Euler–Rayleigh sums for a confined well on the line

(a) A particle on the line is kept in |x| < 1, with ψ = 0 at |x| = 1. It has H = p² − λv, with ħ = 1 and v = (1 − |x|)(1 + 2|x|). Enclose the coupling λ₁ above which it has a negative level. Also bound the next such coupling λ₂ with the same symmetry.
(b) As in (a), with v = (1 − |x|)(1 + 3|x|).
(c) As in (a), with v = (1 − |x|)(1 + 4|x|).

Bounds are rounded outwards (lower ones down, upper ones up). Gaps and percentages come from the rounded numbers as printed.

(a) The lowest state f is even, so work on 0 < x < 1. The wall sets f(1) = 0. The regular solution of −f″ = λvf is Σ(−λ)ᵏfₖ, with f₀ = 1, and each xⁿ in vfₖ puts xⁿ⁺²/((n + 1)(n + 2)) into fₖ₊₁. With cₖ = fₖ(1), Σ(−λ)ᵏcₖ is entire of order ½ and equals Π(1 − λ/λⱼ). Newton's identities give sₖ = Σλⱼ⁻ᵏ, and sₖ^(−1/k) < λ₁ < sₖ₋₁/sₖ.

Order 1:
  f₁ = x²/2 + x³/6 − x⁴/6
  c₁ = 1/2 + 1/6 − 1/6 = 1/2
  s₁ = c₁ = 1/2
so λ₁ ≥ 2.

Order 2:
  f₂ = x⁴/24 + x⁵/30 − x⁶/30 − x⁷/84 + x⁸/168
  c₂ = 1/24 + 1/30 − 1/30 − 1/84 + 1/168 = 1/28
  s₂ = c₁s₁ − 2c₂ = 1/4 − 1/14 = 5/28
so λ₁ ≥ 2.366 and λ₁ ≤ 2.8.

Order 3:
  f₃ = x⁶/720 + x⁷/560 − x⁸/672 − 47x⁹/30240 + 17x¹⁰/25200 + x¹¹/3696 − x¹²/11088
  c₃ = 1/720 + 1/560 − 1/672 − 47/30240 + 17/25200 + 1/3696 − 1/11088 = 821/831600
  s₃ = c₁s₂ − c₂s₁ + 3c₃ = 5/56 − 1/56 + 821/277200 = 20621/277200
so λ₁ ≥ 2.37772 and λ₁ ≤ 2.40047.

So 2.37772 ≤ λ₁ ≤ 2.40047, a gap of 0.96% of λ₁ itself. Numerically (uncertified) λ₁ ≈ 2.378390. On the same scale the lower bounds 2.00000, 2.36600 and 2.37772 miss it by 16%, 0.52% and 0.028%, and the upper bounds 2.80000 and 2.40047 by 18% and 0.93%.

Removing the first term from s₂, which works best, gives λ₂ ≥ (5/28 − 1/2.40047²)^(−1/2) ≥ 14.1, against about 25.6 (uncertified).

(b) Order 1:
  f₁ = x²/2 + x³/3 − x⁴/4
  c₁ = 1/2 + 1/3 − 1/4 = 7/12
  s₁ = c₁ = 7/12
so λ₁ ≥ 1.714.

Order 2:
  f₂ = x⁴/24 + x⁵/15 − 13x⁶/360 − x⁷/28 + 3x⁸/224
  c₂ = 1/24 + 1/15 − 13/360 − 1/28 + 3/224 = 503/10080
  s₂ = c₁s₁ − 2c₂ = 49/144 − 503/5040 = 101/420
so λ₁ ≥ 2.039 and λ₁ ≤ 2.426.

Order 3:
  f₃ = x⁶/720 + x⁷/280 − x⁸/2016 − 97x⁹/22680 + 169x¹⁰/302400 + 3x¹¹/2464 − 3x¹²/9856
  c₃ = 1/720 + 1/280 − 1/2016 − 97/22680 + 169/302400 + 3/2464 − 3/9856 = 33119/19958400
  s₃ = c₁s₂ − c₂s₁ + 3c₃ = 101/720 − 503/17280 + 33119/6652800 = 2683/23100
so λ₁ ≥ 2.04957 and λ₁ ≤ 2.07045.

So 2.04957 ≤ λ₁ ≤ 2.07045, a gap of 1.0% of λ₁ itself. Numerically (uncertified) λ₁ ≈ 2.050207. On the same scale the lower bounds 1.71400, 2.03900 and 2.04957 miss it by 16%, 0.55% and 0.031%, and the upper bounds 2.42600 and 2.07045 by 18% and 0.99%.

Removing the first term from s₂, which works best, gives λ₂ ≥ (101/420 − 1/2.07045²)^(−1/2) ≥ 11.7, against about 21.4 (uncertified).

(c) Order 1:
  f₁ = x²/2 + x³/2 − x⁴/3
  c₁ = 1/2 + 1/2 − 1/3 = 2/3
  s₁ = c₁ = 2/3
so λ₁ ≥ 1.5.

Order 2:
  f₂ = x⁴/24 + x⁵/10 − x⁶/36 − x⁷/14 + x⁸/42
  c₂ = 1/24 + 1/10 − 1/36 − 1/14 + 1/42 = 167/2520
  s₂ = c₁s₁ − 2c₂ = 4/9 − 167/1260 = 131/420
so λ₁ ≥ 1.79 and λ₁ ≤ 2.138.

Order 3:
  f₃ = x⁶/720 + 3x⁷/560 + 19x⁸/10080 − 233x⁹/30240 − x¹⁰/1134 + x¹¹/308 − x¹²/1386
  c₃ = 1/720 + 3/560 + 19/10080 − 233/30240 − 1/1134 + 1/308 − 1/1386 = 641/249480
  s₃ = c₁s₂ − c₂s₁ + 3c₃ = 131/630 − 167/3780 + 641/83160 = 679/3960
so λ₁ ≥ 1.80001 and λ₁ ≤ 1.81907.

Order 4:
  f₄ = x⁸/40320 + x⁹/7560 + 5x¹⁰/36288 − 71x¹¹/332640 − 2861x¹²/11975040 + 67x¹³/332640 + 313x¹⁴/4540536 − x¹⁵/13860 + x¹⁶/83160
  c₄ = 1/40320 + 1/7560 + 5/36288 − 71/332640 − 2861/11975040 + 67/332640 + 313/4540536 − 1/13860 + 1/83160 = 28733/544864320
  s₄ = c₁s₃ − c₂s₂ + c₃s₁ − 4c₄ = 679/5940 − 21877/1058400 + 641/374220 − 28733/136216080 = 3927227/41277600
so λ₁ ≥ 1.800557 and λ₁ ≤ 1.802201.

So 1.800557 ≤ λ₁ ≤ 1.802201, a gap of 0.091% of λ₁ itself. Numerically (uncertified) λ₁ ≈ 1.8005998. On the same scale the lower bounds 1.500000, 1.790000, 1.800010 and 1.800557 miss it by 17%, 0.59%, 0.033% and 0.0024%, and the upper bounds 2.138000, 1.819070 and 1.802201 by 19%, 1.0% and 0.089%.

Removing the first term from s₂, which works best, gives λ₂ ≥ (131/420 − 1/1.802201²)^(−1/2) ≥ 15.7, against about 18.4 (uncertified).